Four spinless fermions on a ring with a barrier

Four spinless fermions (ħ = m = 1) move in the continuum on a ring of circumference 16, with −8 ≤ x ≤ 8, in the potential v(x) = 2χ[−0.25, 0.25], where χ is 1 on its interval and 0 elsewhere. They have the softened dipolar repulsion w(r) = 0.5/(r² + 0.5625)^(3/2) along the chord r = (16/π)|sin(πΔx/16)|. E is the lowest level without flux. What does a flux Φ of half a quantum do?

Bounds, including those on w and one-particle levels, are rounded outwards (lower ones down, upper ones up). Gaps come from the printed numbers.

The lowest one-particle levels are:
Φ | orbital | free wavenumber | energy to first order in v | certified at least
0 | 1 | 0 | 0 + 0.0625 | 0.0158
0 | 2, 3 | ±(1/8)π | 0.0771 + 0.0625 ± 0.0621 | 0.0774, 0.1437
0 | 4, 5 | ±(1/4)π | 0.3084 + 0.0625 ± 0.0609 | 0.3098, 0.4051
0 | 6, 7 | ±(3/8)π | 0.6940 + 0.0625 ± 0.0589 | 0.6972, 0.8069
½ | 1, 2 | ±(1/16)π | 0.0193 + 0.0625 ± 0.0624 | 0.0193, 0.0635
½ | 3, 4 | ±(3/16)π | 0.1735 + 0.0625 ± 0.0616 | 0.1743, 0.2573
½ | 5, 6 | ±(5/16)π | 0.4819 + 0.0625 ± 0.0600 | 0.4841, 0.5881
Dropping w gives E ≥ 0.0158 + 0.0774 + 0.1437 + 0.3098 = 0.5467, and w ≥ w(16/π) ≥ 0.003 for each of six pairs raises that to 0.5647.

A preliminary trial state gives E ≤ 0.67. Bazley's inequality w ≥ P[P(w + c)⁻¹P]⁻¹P − c holds for any projection P and shift c > 0. If P keeps the orbital products with energy under the cutoff 0.67 + 6c, all others stay at or above 0.67, and a finite matrix gives the bound. Projected singly, the pairs in the orbitals (1,2,3,4), even or odd under exchange, would trade means for harmonic means:
pair | number | ⟨w⟩ | 1/⟨1/(w + 0.02)⟩ − 0.02
(1,2) odd | 1 | 0.1156 − 0.1042 ≈ 0.0114 | 0.0070
(1,3) odd | 1 | 0.105 − 0.089 ≈ 0.016 | 0.009
(1,4) odd | 1 | 0.114 − 0.088 ≈ 0.026 | 0.013
(2,3) odd | 1 | 0.098 − 0.075 ≈ 0.023 | 0.011
(2,4) odd | 1 | 0.113 − 0.087 ≈ 0.026 | 0.011
(3,4) odd | 1 | 0.117 − 0.093 ≈ 0.024 | 0.011
First order is about 0.5467 + 0.0114 + 0.016 + 0.026 + 0.023 + 0.026 + 0.024 ≈ 0.673. The cutoff 0.79 keeps two states and gives 0.614. The best trial state's main configurations in the first eight orbitals have these uncertified weights.
orbitals | energy | in that matrix's lowest state | in the best trial state
(1,2,3,4) | 0.0158 + 0.0774 + 0.1437 + 0.3098 = 0.5467 | 1.0000 | 0.9907
(1,2,4,5) | 0.0158 + 0.0774 + 0.3098 + 0.4051 = 0.8081 | left out | 0.0039
(1,3,4,6) | 0.0158 + 0.1437 + 0.3098 + 0.6972 = 1.1665 | left out | 0.0012
(1,2,5,6) | 0.0158 + 0.0774 + 0.4051 + 0.6972 = 1.1955 | left out | 0.0007
(1,3,5,7) | 0.0158 + 0.1437 + 0.4051 + 0.8069 = 1.3715 | left out | 0.0005
(1,4,6,7) | 0.0158 + 0.3098 + 0.6972 + 0.8069 = 1.8297 | left out | 0.0003
(1,2,3,6) | 0.0158 + 0.0774 + 0.1437 + 0.6972 = 0.9341 | left out | 0.0003
all others | – | under 0.0005 | 0.0024

Rayleigh–Ritz gives upper bounds, and gaps are relative to w's effect, 0.119.
c | cutoff | states | lower | upper | gap | time
0.02 | 0.79 | 2 | 0.614 | 0.674 | 50% | 0.095 s
0.05 | 0.97 | 6 | 0.627 | 0.672 | 38% | 90 ms
0.15 | 1.57 | 24 | 0.647 | 0.670 | 19% | 0.11 s
0.3 | 2.47 | 84 | 0.6573 | 0.6672 | 8.3% | 0.14 s
0.5 | 3.67 | 226 | 0.6615 | 0.6663 | 4.0% | 0.24 s
1 | 6.67 | 934 | 0.6643 | 0.6658 | 1.3% | 0.89 s
At the fixed cutoff 3.67, c = 0.025 gives 0.6528, c = 0.25 gives 0.6595, c = 0.5 gives 0.6615 and c = 0.55 gives only the omitted states' 3.67 − 6 × 0.55 = 0.37. Altogether 0.6643 ≤ E ≤ 0.6658.

The same method encloses the other state.
state | bound without w | main orbitals and weight | lower | upper | minus E
lowest level at Φ = ½ | 0.5144 | (1,2,3,4), 99% | 0.6336 | 0.6352 | [−0.0322, −0.0291]
The flux lowers the ground state by between 0.0291 and 0.0322.

Other repulsions give:
w | ground state at Φ = 0 | at Φ = ½ | shift
0.05/(r² + 0.5625)^(3/2) | [0.55945, 0.55954] | [0.52724, 0.52736] | [−0.03230, −0.03209]
0.125/(r² + 0.5625)^(3/2) | [0.57771, 0.57807] | [0.54577, 0.54616] | [−0.03230, −0.03155]
0.25/(r² + 0.5625)^(3/2) | [0.6071, 0.6082] | [0.5756, 0.5768] | [−0.0326, −0.0303]
0.75/(r² + 0.5625)^(3/2) | [0.7164, 0.7208] | [0.6867, 0.6910] | [−0.0341, −0.0254]